Bounds on ground-state correlations in the spinless t–V model on a chain with pentagons and five sites per cell at n = 1/2

Spinless fermions move on an infinite one-dimensional lattice with sites A, B, C, D and E in each cell. Each cell's bonds, with the far end's cell offset in brackets, are of four types:
  α: A–B, B–E
  β: B–D, C–B(1)
  γ: C–D
  δ: D–C(1)
Coordination numbers are 1 for A and E, 4 for B, and 3 for C and D.

  H = Σ_bonds [−t T_ij + V q_i q_j],

with T_ij = c†_i c_j + h.c. and q_i = n_i − ½. Here t = 1 and V = 6. There are n = 1/2 fermions per site, or 5/2 per cell, and e is the ground-state energy per site. What can be proved about ⟨q(D0) q(C1)⟩ and ⟨q(A0)⟩ and about other local means, in any ground state averaged over the translations and point symmetries of H? Sites are named by position, so B1 is site B of cell 1.

Bounds and proved ranges are rounded outwards (lower ends down, upper ends up), and a tiny safety margin can shift even round values. Percentages and ratios come from the printed numbers.

The state's expectation values (moments) have the given density, and obey four more kinds of constraint. Minimizing and maximizing a mean over all symmetric moments that do so is a semidefinite program, whose dual certifies the range.

Positivity: ⟨O†O⟩ ≥ 0 for every O on one bond, and for all linear combinations of the following. Operators are taken from windows: those of radius 0 to 4, counted in bonds, around the sites D0 C1 hold 2, 6, 15, 21 and 29 sites. The largest supplies c_i. That of radius 3 supplies n_i; c†_i c_j; c_i c_j; q_i c_j. Here a pair i, j is a bond. Adjoints are included. These involve 663 moments and give e ≥ −1.739.

Energy: a ground state lies below every trial state. Uncorrelated sites, filled at random, have energy 0. A Hartree–Fock state in a quadrupled cell (densities that differ by up to 0.98 on equivalent sites) gives e ≤ −1.618. A matrix-product state of bond dimension 16 gives e ≤ −1.620. So the moments' energy is held below −1.620.

Stationarity: ⟨[H, O]⟩ = 0 for every number-conserving O. A search among O of low degree gave 25 independent equations with no new moments, raising the bound to −1.738. Examples follow.
O = c†_i c_j − h.c., with i = D1, j = B1, gives after merging equivalent terms
  −2⟨q(B1)⟩ + 2⟨q(C1)⟩ + 2⟨T(A1,D1)⟩ − ⟨T(B1,C1)⟩ − ⟨T(B1,C2)⟩ + ⟨T(C0,D1)⟩ − 12⟨q(A1) T(B1,D1)⟩ + 6⟨q(C1) T(B1,D1)⟩ + 6⟨q(C2) T(B1,D1)⟩ − 6⟨q(C0) T(B1,D1)⟩ = 0.
From the best trial state's unrounded means these terms are about −0.00022, −0.00010, −0.00006, 0.00459, −0.00060, 0.00098, −0.00324, 0.00180, −0.00234 and −0.00090, with sum −0.00009.
O = c†_i c_j − h.c., with i = B0, j = A0, gives after merging equivalent terms
  −2⟨q(A0)⟩ + 2⟨q(B0)⟩ − 2⟨T(A0,D0)⟩ − ⟨T(A0,E0)⟩ + 12⟨q(D0) T(A0,B0)⟩ + 6⟨q(A0) T(B0,E0)⟩ = 0.
In the best trial state each term is smaller than 0.001.

Stability: the state is a ground state of H − μN for some chemical potential μ, so ⟨O†[H − μN, O]⟩ ≥ 0. This is imposed for linear combinations of one-site operators from the window of radius 3. Since μ is unknown, they have to conserve N. For Hermitian O it is the sum rule ⟨[O, [H, O]]⟩ ≥ 0:
  O = q(D0) gives ⟨T(B0,D0)⟩ + ⟨T(C0,D0)⟩ + ⟨T(D0,C1)⟩ ≥ 0.

The table has the proved ranges as constraints are added, and then as some are weakened again.
constraints | ⟨q(D0) q(C1)⟩ | ⟨q(A0)⟩ | seconds
single bonds and energy | −0.250 to 0.250 | −0.320 to 0.320 | 0.1
positivity and energy | −0.250 to −0.031 | −0.141 to 0.140 | 3
+ stationarity | −0.250 to −0.032 | −0.130 to 0.129 | 3
+ stability | −0.250 to −0.032 | −0.130 to 0.129 | 3
no energy ceiling | −0.250 to 0.250 | −0.474 to 0.474 | 3
no energy ceiling and no stability | −0.250 to 0.250 | −0.474 to 0.474 | 2
For ⟨q(D0) q(C1)⟩, stationarity narrows the range hardly at all. With no ceiling it is 2.3 times as wide. For ⟨q(A0)⟩, stationarity narrows the range by 7.8%. With no ceiling it is 3.7 times as wide.

With all constraints, the proved ranges are these, beside uncertified values.
mean | bonds apart | proved range | best trial state | mean field
⟨q(A0)⟩ | 0 | −0.130 to 0.129 | 0.000 | 0.000
⟨q(C0)⟩ | 0 | −0.090 to 0.090 | −0.00005 | −0.00005
⟨q(B0)⟩ | 0 | −0.141 to 0.142 | 0.0001 | 0.00009
⟨T(B0,D0)⟩ | 1 | −0.001 to 0.422 | 0.162 | 0.161
⟨T(A0,B0)⟩ | 1 | −0.001 to 0.548 | 0.221 | 0.213
⟨T(D0,C1)⟩ | 1 | −0.089 to 0.743 | 0.344 | 0.319
⟨T(C0,D0)⟩ | 1 | −0.044 to 0.714 | 0.087 | 0.084
⟨T(A0,E0)⟩ | 2 | −0.323 to 0.321 | 0.000 | 0.00001
⟨T(B0,C0)⟩ | 2 | −0.246 to 0.247 | −0.005 | −0.004
⟨q(D0) q(C1)⟩ | 1 | −0.250 to −0.032 | −0.239 | −0.239
⟨q(C0) q(D0)⟩ | 1 | −0.239 to 0.011 | −0.005 | −0.003
⟨q(B0) q(D0)⟩ | 1 | −0.248 to −0.092 | −0.218 | −0.220
⟨q(A0) q(B0)⟩ | 1 | −0.250 to −0.166 | −0.236 | −0.237
⟨q(C0) q(C1)⟩ | 2 | −0.126 to 0.201 | 0.002 | −0.0002
⟨q(B0) q(C1)⟩ | 2 | −0.009 to 0.250 | 0.210 | 0.213
⟨q(C0) q(D1)⟩ | 2 | −0.125 to 0.249 | 0.208 | 0.214

The ranges exclude none of the mean-field values. The energy itself is known to 7.3% of the 1.620 gained over the uncorrelated sites: −1.738 ≤ e ≤ −1.620.